Density-matrix bounds for CHNO₂S (SMILES S=C[N+](=O)[O-]) as it twists about C–N, (6e, 5o)

The model geometry is planar Cs, with these bond lengths in Å: C–S 1.60; C–N 1.46; N–O1 1.21; N–O2 1.20; C–H 1.08. Angles: S–C–N 121°, O1–N–C 115°, O2–N–C 118°, H–C–N 113°. Dihedral: S–C–N–O1 180°. From there the two halves turn rigidly about C–N, until the dihedral S–C–N–O1 is θ = 180°, 160°, 140°, 125°, 110°, 100° and 90°. At each point H is the Coulomb Hamiltonian of 6 electrons in the 5 natural orbitals of a singlet CASSCF/6-31G solution, with 20 inner orbitals kept full. This finite model is defined by its integrals in double precision, and its lower bounds say nothing about the continuum.

Orbitals at 180° (main atomic weights):
1: π(N–O); N 2p 61%, O 2p 37%
2: π(C–S); S 3p 54%, C 2p 45%
3: nonbonding π; O1 2p 50%, O2 2p 49%
4: π*(C–S, N–O); O1 2p 25%, O2 2p 24%, N 2p 23%
5: π*(C–S, C–N); C 2p 43%, S 3p 29%

E(θ) is H's lowest singlet eigenvalue, in millihartree (mEh) from −639.778 hartree. The correlation energy will mean its depth below the restricted Hartree–Fock solution of H that is reached from Φ, the closed-shell determinant of these orbitals with most weight in that state. How do the lower bounds hold up along this path, and do MP2 or coupled cluster fall below them?

Energy bounds are rounded outwards (lower ones down, upper ones up), and MP2, CCSD and CCSD(T) energies towards E. The bounds' gaps, and the percentages that follow, come from the printed numbers, and are rounded up where marked ≤.

⟨H⟩ is linear in the one- and two-electron density matrices (the moments), so its minimum under conditions that every state obeys is a lower bound, here certified in interval arithmetic. The minimizing moments are called the optimum. With annihilators a, occupations n = a†a and their total N, ⟨B†B⟩ ≥ 0 for any linear combination B of monomials aa (D), a†a† (Q) or a†a (G). For aaa (T1) or a†aa (T2), the three-electron terms cancel in ⟨B†B + BB†⟩ ≥ 0. The moments are spin-invariant, and obey the sum rules ⟨X(N − 6)⟩ = ⟨XS_z⟩ = 0 for X = 1 or a†a.

Full CI gives the trial state Ψ, which is numerically exact, so the gaps below are the lower bounds' own slack.
θ | natural occupations | weight of Φ | correlation energy | E ≤
180° | 1.99 1.87 1.84 0.19 0.11 | 0.85 | 100 | −104.537
160° | 1.99 1.87 1.84 0.19 0.11 | 0.85 | 100 | −104.040
140° | 1.99 1.87 1.84 0.18 0.12 | 0.85 | 99.7 | −102.473
125° | 1.99 1.87 1.85 0.17 0.12 | 0.86 | 99.4 | −100.808
110° | 1.99 1.87 1.85 0.17 0.13 | 0.86 | 99.3 | −99.243
100° | 1.99 1.86 1.85 0.16 0.13 | 0.86 | 99.2 | −98.528
90° | 1.99 1.86 1.85 0.16 0.14 | 0.86 | 99.2 | −98.218

Lower bounds, with each gap as a share of the correlation energy:
θ | DQ | DQG | DQG+T1 | DQG+T1+T2
180° | −132.1 (28%) | −106.59 (2.1%) | −105.016 (0.48%) | −104.543 (0.0060%)
160° | −130.5 (26%) | −105.910 (1.9%) | −104.472 (0.43%) | −104.045 (0.0050%)
140° | −125.9 (23%) | −103.875 (1.4%) | −102.790 (0.32%) | −102.476 (0.0030%)
125° | −121.2 (21%) | −101.803 (1.0%) | −101.033 (0.23%) | −100.811 (0.0030%)
110° | −116.88 (18%) | −99.924 (0.69%) | −99.406 (0.16%) | −99.245 (≤ 0.0021%)
100° | −115.06 (17%) | −99.074 (0.55%) | −98.678 (0.15%) | −98.531 (0.0030%)
90° | −114.26 (16%) | −98.716 (0.50%) | −98.367 (0.15%) | −98.223 (0.0050%)
mean seconds | 0.03 | 0.05 | 0.08 | 0.4

Next is the DQG optimum, uncertified. An eigenvalue is the least value of a condition's mean square over B with coefficients of norm 1 (– if above −10⁻⁵).
θ | DQG gap | largest difference from Ψ's occupations | T1 eigenvalue | T2 eigenvalue | gap closed by T1
180° | 2.053 | 0.0063 | −0.0050 | −0.0077 | 77%
160° | 1.870 | 0.0060 | −0.0049 | −0.0073 | 77%
140° | 1.402 | 0.0049 | −0.0049 | −0.0065 | 77%
125° | 0.995 | 0.0036 | −0.0052 | −0.0071 | 77%
110° | 0.681 | 0.0031 | −0.0055 | −0.0081 | 76%
100° | 0.546 | 0.0033 | −0.0053 | −0.0079 | 73%
90° | 0.498 | 0.0037 | −0.0052 | −0.0078 | 70%

At 180°, where the DQG gap is largest in mEh, Ψ has the leading weights |22200⟩ 0.852, |22020⟩ 0.057, |20211⟩ 0.027 (digits are occupations of that point's natural orbitals, in order). The DQG optimum violates T1, for example on orbitals 1 [π(N–O)], 3 [nonbonding π], 4 [π*(C–S, N–O)] and 5 [π*(C–S, C–N)]. Take B₁ = a₃↓a₃↑a₁↑, B₂ = a₄↓a₄↑a₁↑ and B₃ = a₅↓a₄↑a₁↑ (braces are anticommutators).
rounded mean of | Ψ | DQG
{B₁†, B₁} = n₁↑n₃↑n₃↓ + (1−n₁↑)(1−n₃↑)(1−n₃↓) = 1 − n₁↑ − n₃↑ − n₃↓ + n₁↑n₃↑ + n₁↑n₃↓ + n₃↑n₃↓ | 0.9123 | 0.9106
{B₂†, B₂} = n₁↑n₄↑n₄↓ + (1−n₁↑)(1−n₄↑)(1−n₄↓) | 0.0706 | 0.0721
{B₃†, B₃} = n₁↑n₄↑n₅↓ + (1−n₁↑)(1−n₄↑)(1−n₅↓) | 0.0283 | 0.0249
{B₁†, B₂} = [n₁↑ + (1−n₁↑)]a†₃↑a†₃↓a₄↓a₄↑ = a†₃↑a†₃↓a₄↓a₄↑ | −0.2314 | −0.2353
{B₁†, B₃} = [n₁↑ + (1−n₁↑)]a†₃↑a†₃↓a₅↓a₄↑ = a†₃↑a†₃↓a₅↓a₄↑ | 0.0960 | 0.0941
{B₂†, B₃} = [n₁↑n₄↑ − (1−n₁↑)(1−n₄↑)]a†₄↓a₅↓ = −(1 − n₁↑ − n₄↑)a†₄↓a₅↓ | −0.0116 | −0.0103
For B = 2B₁ + 6B₂ − 5B₃, the last column gives ⟨B†B + BB†⟩ = 4×0.9106 + 36×0.0721 + 25×0.0249 − 24×0.2353 − 20×0.0941 + 60×0.0103 = −0.0507, against 0.1207 in Ψ. Alone, this 3×3 block gives E ≥ −106.57, closing 1.0% of the gap.

That optimum also violates T2, for example on orbitals 2 [π(C–S)], 3 [nonbonding π] and 4 [π*(C–S, N–O)]. Take B₁ = a†₃↓a₃↑a₂↑ and B₂ = a†₃↓a₄↑a₃↑.
rounded mean of | Ψ | DQG
{B₁†, B₁} = n₂↑n₃↑(1−n₃↓) + (1−n₂↑)(1−n₃↑)n₃↓ = n₃↓ + n₂↑n₃↑ − n₂↑n₃↓ − n₃↑n₃↓ | 0.0001 | 0.0006
{B₂†, B₂} = n₃↑(1−n₃↓)n₄↑ + (1−n₃↑)n₃↓(1−n₄↑) | 0.0002 | 0.0004
{B₁†, B₂} = −[n₃↑(1−n₃↓) − (1−n₃↑)n₃↓]a†₂↑a₄↑ = −(n₃↑ − n₃↓)a†₂↑a₄↑ | 0.0000 | −0.0014
In the last column the cross term's size exceeds the Cauchy–Schwarz limit √(0.0006×0.0004) = 0.0005. For B = B₁ + B₂, ⟨B†B + BB†⟩ = 0.0006 + 0.0004 − 2×0.0014 = −0.0018, against 0.0003 in Ψ. Alone, this 2×2 block gives E ≥ −106.57, closing 1.0% of the gap.

At 90°, Ψ has the leading weights |22200⟩ 0.857, |22020⟩ 0.066, |20202⟩ 0.059. The DQG optimum violates T2, for example on orbitals 1 [π(N–O)], 2 [π(C–S)] and 3 [nonbonding]. Take B₁ = a†₃↓a₂↑a₁↓ and B₂ = a†₁↑a₃↑a₂↑.
rounded mean of | Ψ | DQG
{B₁†, B₁} = n₁↓n₂↑(1−n₃↓) + (1−n₁↓)(1−n₂↑)n₃↓ = n₃↓ + n₁↓n₂↑ − n₁↓n₃↓ − n₂↑n₃↓ | 0.066 | 0.076
{B₂†, B₂} = (1−n₁↑)n₂↑n₃↑ + n₁↑(1−n₂↑)(1−n₃↑) | 0.010 | 0.001
{B₁†, B₂} = −[n₂↑ + (1−n₂↑)]a†₁↑a†₁↓a₃↓a₃↑ = −a†₁↑a†₁↓a₃↓a₃↑ | −0.020 | −0.021
In the last column the cross term's size exceeds the Cauchy–Schwarz limit √(0.076×0.001) = 0.009. For B = B₁ + 3B₂, ⟨B†B + BB†⟩ = 0.076 + 9×0.001 − 6×0.021 = −0.041, against 0.036 in Ψ. Alone, this 2×2 block, the better of two tried, gives E ≥ −98.693, closing 4.6% of the gap.

MP2, CCSD (iterated from the CISD amplitudes) and CCSD(T) are floating-point values for the same H, on the restricted Hartree–Fock solution that Φ relaxes to. A value below a lower bound is marked with the first rung that shows it. Unmarked values lie above E.
θ | HOMO–LUMO gap (hartree) | MP2 | CCSD | CCSD(T)
180° | 0.44 | −62.6 | −104.19 | −104.589 < DQG+T1+T2
160° | 0.45 | −62.2 | −103.73 | −104.093 < DQG+T1+T2
140° | 0.46 | −60.8 | −102.26 | −102.533 < DQG+T1+T2
125° | 0.47 | −59.3 | −100.691 | −100.875 < DQG+T1+T2
110° | 0.48 | −57.9 | −99.218 | −99.318 < DQG+T1+T2
100° | 0.48 | −57.2 | −98.544 < DQG+T1+T2 | −98.607 < DQG+T1+T2
90° | 0.48 | −56.9 | −98.249 < DQG+T1+T2 | −98.299 < DQG+T1+T2
CCSD(T) is below this H's exact energy at 180°, 160°, 140°, 125°, 110°, 100° and 90°, at 100° by at least −98.531 − (−98.607) = 0.076 mEh (0.077% of the correlation energy). CCSD is below this H's exact energy at 100° and 90°, at 90° by at least −98.223 − (−98.249) = 0.026 mEh (0.026% of the correlation energy).

One point's lower bound and another's upper bound enclose E(90°) − E(180°), which the trial energies put at 6.319.
conditions | at least | at most | width over that
DQG | −98.716 − (−104.537) = 5.821 | −98.218 − (−106.59) = 8.372 | 40%
DQG+T1 | −98.367 − (−104.537) = 6.17 | −98.218 − (−105.016) = 6.798 | 9.9%
DQG+T1+T2 | −98.223 − (−104.537) = 6.314 | −98.218 − (−104.543) = 6.325 | 0.17%
DQG+T1 proves that 180° is the lowest of these points in this orbital space, whereas DQG cannot rule out 160°.